Delsarte–Yudin bounds for 108 axes on ℝP⁴ with the exponential repulsion exp(−3r)

N = 108 undirected axes in ℝ⁵ act as classical particles. Two at an angle θ have the distance r = sin θ. The energy E sums exp(−3r) over all 5778 pairs, and E₀ is its minimum.

Bounds are rounded outwards (lower ones down, upper ones up). Gaps come from the printed bounds, and shares of the gap are rounded so that they add up.

Write exp(−3r) as f(t), with t = cos²θ. The zonal polynomials of ℝP⁴ are P₁ = (5t − 1)/4, P₂ = (21t² − 14t + 1)/8, P₃ = (429t³ − 495t² + 135t − 5)/64, P₄ = (2431t⁴ − 4004t³ + 2002t² − 308t + 7)/128, P₅ = (29393t⁵ − 62985t⁴ + 46410t³ − 13650t² + 1365t − 21)/512, … By the addition theorem, each structure factor S_k = 1 + (1/54) Σ_pairs P_k(t) is a sum of squares. For h = Σ c_k P_k,
E = 5832 c₀ − 54 h(1) + Σ_pairs (f − h) + 54 Σ_(k≥1) c_k S_k,
so E₀ ≥ 5832 c₀ − 54 h(1) if h ≤ f and c₁, c₂, … ≥ 0.

Where should h touch f? The uniform moments are ⟨t^j⟩ = 1/5, 3/35, 1/21, 1/33, 3/143, … If S₁ to S_m vanished, a particle's 107 partners would have Σ t^j = 108⟨t^j⟩ − 1 = 103/5, 289/35, 29/7, 25/11, 181/143, … up to j = m. Rule m, the Gauss or Radau quadrature for these sums, puts w partners at each root t of a polynomial. As f's derivatives are nonnegative, its Hermite interpolant there is an h ≤ f. Each has c_k ≥ 0, and proves E₀ ≥ 54 Σ w f. The last column is the rule's own 1 + Σ w P_(m+1)(t), which no real configuration can make negative. All entries are calculated from the unrounded t and w.
m | polynomial | t (w) | f(t) | lower bound | S_(m+1)
1 | 535t − 103 | 0.193 (107) | 0.06749 | 389.9 | −11
2 | t(721t − 289) | 0 (55.61), 0.401 (51.39) | 0.04979, 0.09806 | 421.6 | −5.6
3 | 1953t² − 1162t + 73 | 0.071 (78.34), 0.524 (28.66) | 0.05552, 0.1261 | 430.05 | −2.2
4 | t(803t² − 590t + 75) | 0 (33.35), 0.164 (52.66), 0.571 (20.99) | 0.04979, 0.06433, 0.1402 | 431.535 | 0.99
At m = 5, 2717t³ − 1595t² + 15t + 15 has a root outside (0, 1). Rule 4 has S₆ = 4.2, S₇ = −2.2, S₈ = 1.8, S₉ = 1.1, S₁₀ = 1.3.

For an explicit h of degree 4, round the nodes to 0, 0.15, 0.15, 0.55, 0.55 (doubled where h is tangent). Calculated unrounded and shown to 7 decimals, f's divided differences are
order 0: 0.0497871, 0.0629218, 0.0629218, 0.1336593, 0.1336593
order 1: 0.0875646, 0.1023723, 0.1768439, 0.2988713
order 2: 0.0987185, 0.1861789, 0.3050685
order 3: 0.159019, 0.2972241
order 4: 0.2512821
h = 0.0497871 + 0.0875646t + 0.0987185t(t − 0.15) + 0.159019t(t − 0.15)² + 0.2512821t(t − 0.15)²(t − 0.55)
= 0.0497871 + 0.0732251t + 0.0981282t² − 0.0545708t³ + 0.2512821t⁴
= 0.0778591 + 0.156674 P₁ + 0.1164851 P₂ + 0.0536027 P₃ + 0.0132308 P₄.
Here f − h = t(t − 0.15)²(t − 0.55)² f⁽⁵⁾(ξ)/120 ≥ 0, h(1) = 0.417852 and E₀ ≥ 431.51.

Rule 4 violates S₇ ≥ 0. Linear programs go further, with h ≤ f proved in interval arithmetic.
degree | k > 4 held at S_k ≈ 0 | nearest shells t (w) with w ≥ 0.01, uncertified | lower bound | next S_k ≤ −0.002 (k ≤ 18) | seconds
7 | 7 | 0.019 (44.56), 0.195 (42.59), 0.578 (19.85) | 431.624 | S₈ = −0.55 | 0.05
8 | 7, 8 | 0.058 (30.44), 0.214 (35.38), 0.58 (19.44) | 431.646 | S₁₃ = −0.034 | 0.05
13 | 7, 8, 13 | 0.058 (30.17), 0.214 (35.33), 0.58 (19.44) | 431.647 | – | 0.09

The best of 597 numerical descents has, numerically, 108 inequivalent sites, with t from 0 to 0.681. Its verified energy gives 431.647 ≤ E₀ ≤ 431.871. Random positions average 456.18, so the correlation energy (the amount that the upper bound saves) is 24.31. Relative to the correlation energy, the gap is 173% at degree 1, 42% at 2, 7.5% at 3, 1.4% at 4, 1.0% at 7, 0.93% at 8 and 0.92% at 13.

Of the remaining gap of 0.224, Σ (f − h) supplies 53.7% (all shares are uncertified, and from unrounded values). Here the trial's pairs are assigned to the relaxed optimum's nearest shell in t:
r | partners, relaxed | partners, trial | share of gap
0.648 | 19.4 | 19.96 | 44.7%
0.887 | 35.3 | 29.52 | 8.5%
0.970 | 30.2 | 31.7 | 0.4%
1.000 | 22.1 | 25.81 | 0.1%
The S_k supply 46.3%, with 0.6% from those that the next table leaves out. Forbidding P_k at degree 13 adds the last column to the relative gap. A 0 means zero within the solvers' tolerance.
k | c_k | relaxed S_k | trial S_k | share of gap | loss
1 | 0.158 | 0 | 8.8×10⁻⁶ | under 0.1% | 512%
2 | 0.119 | 0 | 0.00022 | 0.6% | 147%
3 | 0.0568 | 0 | 0.0020 | 2.8% | 37%
4 | 0.0152 | 0 | 0.025 | 9.2% | 5.2%
5 | 0 | 1.4 | 1.9 | 0% | 0
6 | 0 | 2.8 | 1.8 | 0% | 0
7 | 0.00169 | 0 | 0.48 | 19.7% | 0.46%
8 | 0.000862 | 0 | 0.64 | 13.4% | 0.093%

No slack term can exceed the gap, so a ground state has every r ≥ 0.15 (by interval bounds on the last f − h; the trial's least is 0.565) and S₁ ≤ 0.224/(54c₁) ≤ 0.027.